Temple's bound for He₂H₃⁶⁺ as an uneven chain

Nuclei 1–5, of charges 1, 2, 1, 1, 2, are fixed on the z axis at 0, 1, 2, 3.5 and 5. An electron in ℝ³, at distances r₁, …, r₅ from them, has H = −½Δ − 1/r₁ − 2/r₂ − 1/r₃ − 1/r₄ − 2/r₅ in atomic units. We enclose its ground energy E from a trial function's mean ⟨H⟩ and variance σ².

Bounds are rounded outwards (lower ones down, upper ones up), and gaps come from the printed numbers. Each basis's ⟨H⟩ and Eckart's numerator are rounded up, and ρ and Eckart's denominator down.

The point group is C∞v, and no two sites are equivalent. The distances, which the sums use unrounded, are
site | to 1 | to 2 | to 3 | to 4 | to 5 | others' charge/distance, summed | ⟨H⟩ in its 1s orbital
1 | 0 | 1 | 2 | 3.5 | 5 | 3.19 | −3.12
2 | 1 | 0 | 1 | 2.5 | 4 | 2.90 | −4.79
3 | 2 | 1 | 0 | 1.5 | 3 | 3.83 | −3.67
4 | 3.5 | 2.5 | 1.5 | 0 | 1.5 | 3.09 | −3.32
5 | 5 | 4 | 3 | 1.5 | 0 | 1.70 | −3.69

The ground state has no node, so the group leaves it unchanged, and all trial functions below are invariant too. If ρ is at most the next level of that symmetry, then ⟨(H−E)(H−ρ)⟩ ≥ 0, so E ≥ ⟨H⟩ − σ²/(ρ − ⟨H⟩) once ⟨H⟩ < ρ. Birman–Schwinger with N Sturmian shells on each of the 5 sites and a bounded tail certifies these floors under the first three such levels:
N | lowest | second | third | time
2 | −7.02 | −6.74 | −4.93 | 20 ms
4 | −5.52 | −4.71 | −3.72 | 20 ms
6 | −5.12 | −4.13 | −3.51 | 30 ms
8 | −4.98 | −3.96 | −3.43 | 50 ms
12 | −4.92 | −3.87 | −3.38 | 0.1 s
20 | −4.891 | −3.838 | −3.362 | 1.1 s
So take ρ = −3.84.

As a first trial function u, add up
−e^(−0.5r₁²) + 2e^(−4r₁²);
4e^(−0.5r₂²) + 10e^(−4r₂²);
3e^(−4r₃²).
With T = −½Δ and V = T − H, normalized u has ⟨T⟩ = 1.937, ⟨V⟩ = 6.658, ‖Tu‖² = 12.35, 2⟨Tu,Vu⟩ = 41.68 and ⟨V²⟩ = 57.25. So ⟨H⟩ is in [−4.721, −4.720] and σ² = ‖Hu‖² − ⟨H⟩² ≈ 12.35 − 41.68 + 57.25 − 22.29, from unrounded integrals, is at most 5.64, which gives E ≥ −4.721 − 5.64/0.88 ≥ −11.2.

Now give each site Gaussians with exponents 0.1×2.5ʲ, j = 0–31 for s, 1–10 for p, 1–6 for d and 2–4 for f, and keep their combinations of that symmetry; the interval integrals take 7.5 s. Temple uses the Ritz vector, and Lehmann's bound is Temple's maximized over the basis, which grows in j or in angular momentum, whichever gives the smaller σ². The split is the percentage of σ² within 0.06 of a site, from 0.06 to 0.6, and beyond 0.6 (uncertified).
basis | size | ⟨H⟩ | σ² ≤ | split | Temple | Lehmann | its gap/(−E)
s, j≤3 | 20 | −4.694 | 4.75 | 40/53/7 | −10.26 | −8.91 | 86%
s, j≤6 | 35 | −4.874 | 3.16 | 87/13/<1 | −7.94 | −6.99 | 43%
s, j≤10 | 55 | −4.879 | 0.662 | 92/7/1 | −5.52 | −5.44 | 11%
s, j≤15 | 80 | −4.879 | 0.116 | 57/35/8 | −5.00 | −4.99 | 2.3%
s, j≤20 | 105 | −4.8794 | 0.0577 | 13/70/17 | −4.935 | −4.932 | 1.1%
sp, j≤20 | 155 | −4.8830 | 0.0169 | 41/47/12 | −4.900 | −4.898 | 0.31%
spd, j≤20 | 185 | −4.88343 | 0.00662 | 98/1/1 | −4.8898 | −4.8897 | 0.13%
spd, j≤25 | 210 | −4.883432 | 0.000813 | 84/12/4 | −4.88422 | −4.88416 | 0.015%
spd, j≤31 | 240 | −4.883432 | 0.000194 | 33/49/18 | −4.88362 | −4.88358 | 0.0030%
spdf, j≤31 | 255 | −4.883432 | 0.000159 | 37/41/22 | −4.88359 | −4.88356 | 0.0026%
In the last row Temple's bound is 0.000159/1.04 ≈ 0.00015 under ⟨H⟩, and beats the Sturmian floor −4.891.

Raising the top exponent from 9.1×10⁶ to 8.9×10⁸ divides σ² by 8.1 and lifts Temple's bound by 0.0056, while the unrounded ⟨H⟩ moves by less than 10⁻⁹. A missing cusp costs variance in proportion to (charge × ψ)² at the site. The best ψ has |ψ| = 0.33 at {1}, |ψ| = 1.6 at {2}, |ψ| = 0.47 at {3}, |ψ| = 0.043 at {4} and |ψ| = 0.011 at {5}, which, counting every site, predicts shares of 1%, 97%, 2%, <1% and <1%; within 0.06 of the sites, the row spd, j≤20 has 1%, 97%, 2%, <1% and <1%.

Leaving out some of the 255 functions moves the two unrounded bounds as follows:
left out | ⟨H⟩ rises by | Lehmann falls by
j>10 | 2.4×10⁻⁵ | 0.50
exponents up to 0.25 | 2.8×10⁻⁵ | 0.00013
p | 0.00041 | 0.0093
d | 0.00029 | 0.0061
f | 4.4×10⁻⁷ | 2.1×10⁻⁵
those on {1} | 0.0023 | 0.048
those on {2} | 0.15 | 1.3
those on {3} | 0.0051 | 0.070
those on {4} | 0.00011 | 0.00023
those on {5} | 1.2×10⁻⁵ | 3.3×10⁻⁶

The second level's floor from N = 2, −6.74, is under E itself and can't serve as ρ. With ρ = −4.71 from N = 4, Temple's last gap would be 0.00092 in place of 0.00015. Lehmann's method with two levels under ρ = −3.37 gives E ≥ −4.88352. Its floor for the second level of this symmetry, with the second Ritz value, puts that level in [−3.82759, −3.82741], which is [1.05584, 1.05611] above E. By Eckart's inequality, at most (⟨H⟩ − E)/(ρ − E) ≤ 8.8×10⁻⁵/1.04 ≤ 8.5×10⁻⁵ of the last Ritz vector's squared norm lies outside the true state. Altogether −4.88352 ≤ E ≤ −4.883432.